Is there a bond in the 14qσ state of BH⁵⁺?

An electron in ℝ³ has H = −½Δ − 5/r_A − 1/r_B in atomic units, with A and B fixed R apart. In ξ = (r_A+r_B)/R and η = (r_B−r_A)/R, the level that becomes 14q in the united atom, 14qσ, has axial angular momentum m = 0, one node in ξ and 12 nodes in η. With its energy E(R), does W = E + 5/R have a well, or dip under its limit at infinite R?

Bounds are rounded outwards (lower ones down, upper ones up), with the well's depth rounded down and distances after "good to" up. The percentage comes from the printed numbers.

The levels 2sσ, 3pσ, … differ only in η nodes and never cross. At large R the first 12 go to A's n = 2 to 12 and B's n = 2, so 14qσ ends at −25/338 on A, with n = 13 and parabolic numbers n₁ = 1, n₂ = 11. There W ≈ −0.07396 + 4/R − 39/R² − 1460/R³ (uncertified), which repels at long range through the charges 1 and 4 of the fragments.

With E = −2p²/R², 2r_Ar_B(H−E) is the sum of X = −∂(ξ²−1)∂ + p²(ξ²−1) − 6Rξ on ξ > 1 and Y = −∂(1−η²)∂ + p²(1−η²) − 4Rη on |η| < 1. X's second eigenvalue α and Y's 13th β grow with p and cancel at the level, so 14qσ lies above a trial energy exactly when α + β > 0 there. On Laguerre and Legendre series, X and Y are diagonal plus a sum of squares. Dropping the squares beyond a cut gives exact floors under α and β, and zeroing the coefficients beyond it gives ceilings.
An uncertified scan of the curve suggests three distances, and their energies the trial value W = −0.05555, where p² = 2.5R + 0.027775R²:
R = 100, p² ≈ 527.75: α ≥ −501 and β ≥ 518, so α + β ≥ 17.
R = 120, p² ≈ 699.96: α ≤ −601.379 and β ≤ 601.365, so α + β ≤ −0.014.
R = 140, p² ≈ 894.39: α ≥ −701.745 and β ≥ 701.753, so α + β ≥ 0.008.
So W is under −0.05555 at 120 but above it at 100 and 140, and has a minimum between. Shorter cuts at N Laguerre and L Legendre terms show how many that takes:
N | L | W(100) ≥ | W(120) ≤ | W(140) ≥ | well? | time
3 | 26 | −0.100608 | −0.042542 | −0.217705 | undecided | 20 ms
3 | 29 | −0.067475 | −0.049265 | −0.126373 | undecided | 20 ms
3 | 32 | −0.059571 | −0.054052 | −0.098801 | undecided | 20 ms
4 | 35 | −0.051783 | −0.055551 | −0.057092 | undecided | 20 ms
5 | 38 | −0.051571 | −0.055556 | −0.055548 | yes | 20 ms
6 | 41 | −0.051568 | −0.055556 | −0.055547 | yes | 20 ms

Closer triples narrow it. W(116) is at least 0.00040 under W(114) and 2.3×10⁻⁶ under W(118). W(115.8) is at least 2.9×10⁻⁵ under W(115.6) and 2.4×10⁻⁷ under W(116). W(115.74) is at least 2.4×10⁻⁶ under W(115.72) and 2.4×10⁻⁸ under W(115.76). So a minimum lies within 0.02 of 115.74, where W ≤ −0.0555616.

Here are more enclosures along 14qσ. The kinetic energy T, and W's slope, which the virial theorem gives as −(W+T)/R from unrounded values, are uncertified.
R | E | W + 25/338 | T | slope
69 | [−0.1155, −0.1154] | [0.0309, 0.0311] | 0.0635 | −0.00030
93 | [−0.10332, −0.10331] | [0.02440, 0.02442] | 0.0772 | −0.00030
116 | [−0.098665, −0.098664] | [0.018402, 0.018404] | 0.0554 | 1.2×10⁻⁶
140 | [−0.091262, −0.091261] | [0.018416, 0.018418] | 0.0555 | 2.2×10⁻⁷
162 | [−0.086410, −0.086409] | [0.018418, 0.018420] | 0.0555 | −2×10⁻⁹
190 | [−0.081862, −0.081861] | [0.018418, 0.018420] | 0.0556 | −6.2×10⁻⁸

To cover the gaps between these points, note that the product RE falls as R grows, with slope −T. So a floor under E at R keeps W ≥ −0.055575 inwards as far as (RE + 5)/(−0.055575):
E(162) ≥ −0.08641 gives RW ≥ −8.99842, good to 161.915.
E(161.915) ≥ −0.086426 gives RW ≥ −8.99366579, good to 161.83.
E(161.83) ≥ −0.086442 gives RW ≥ −8.98890886, good to 161.744.
E(161.744) ≥ −0.086458 gives RW ≥ −8.984062752, good to 161.657.
E(161.657) ≥ −0.086475 gives RW ≥ −8.979289075, good to 161.571.
E(161.571) ≥ −0.086492 gives RW ≥ −8.974598932, good to 161.487.
E(161.487) ≥ −0.086508 gives RW ≥ −8.969917396, good to 161.403.
E(161.403) ≥ −0.086524 gives RW ≥ −8.965233172, good to 161.318.
E(161.318) ≥ −0.08654 gives RW ≥ −8.96045972, good to 161.232.
E(161.232) ≥ −0.086557 gives RW ≥ −8.955758224, good to 161.148.
In all, 807 steps reach 0, the shortest 0.025 long at R = 116.

So the least W for R ≤ 162 is in [−0.055575, −0.0555616], a gap of 80% of the depth 1.67×10⁻⁵ that comes next. Leaving the well outwards costs at least 1.67×10⁻⁵ hartree, as W(162) ≥ −0.0555449. Its bottom is at least 0.018 above −25/338, so this well is only metastable.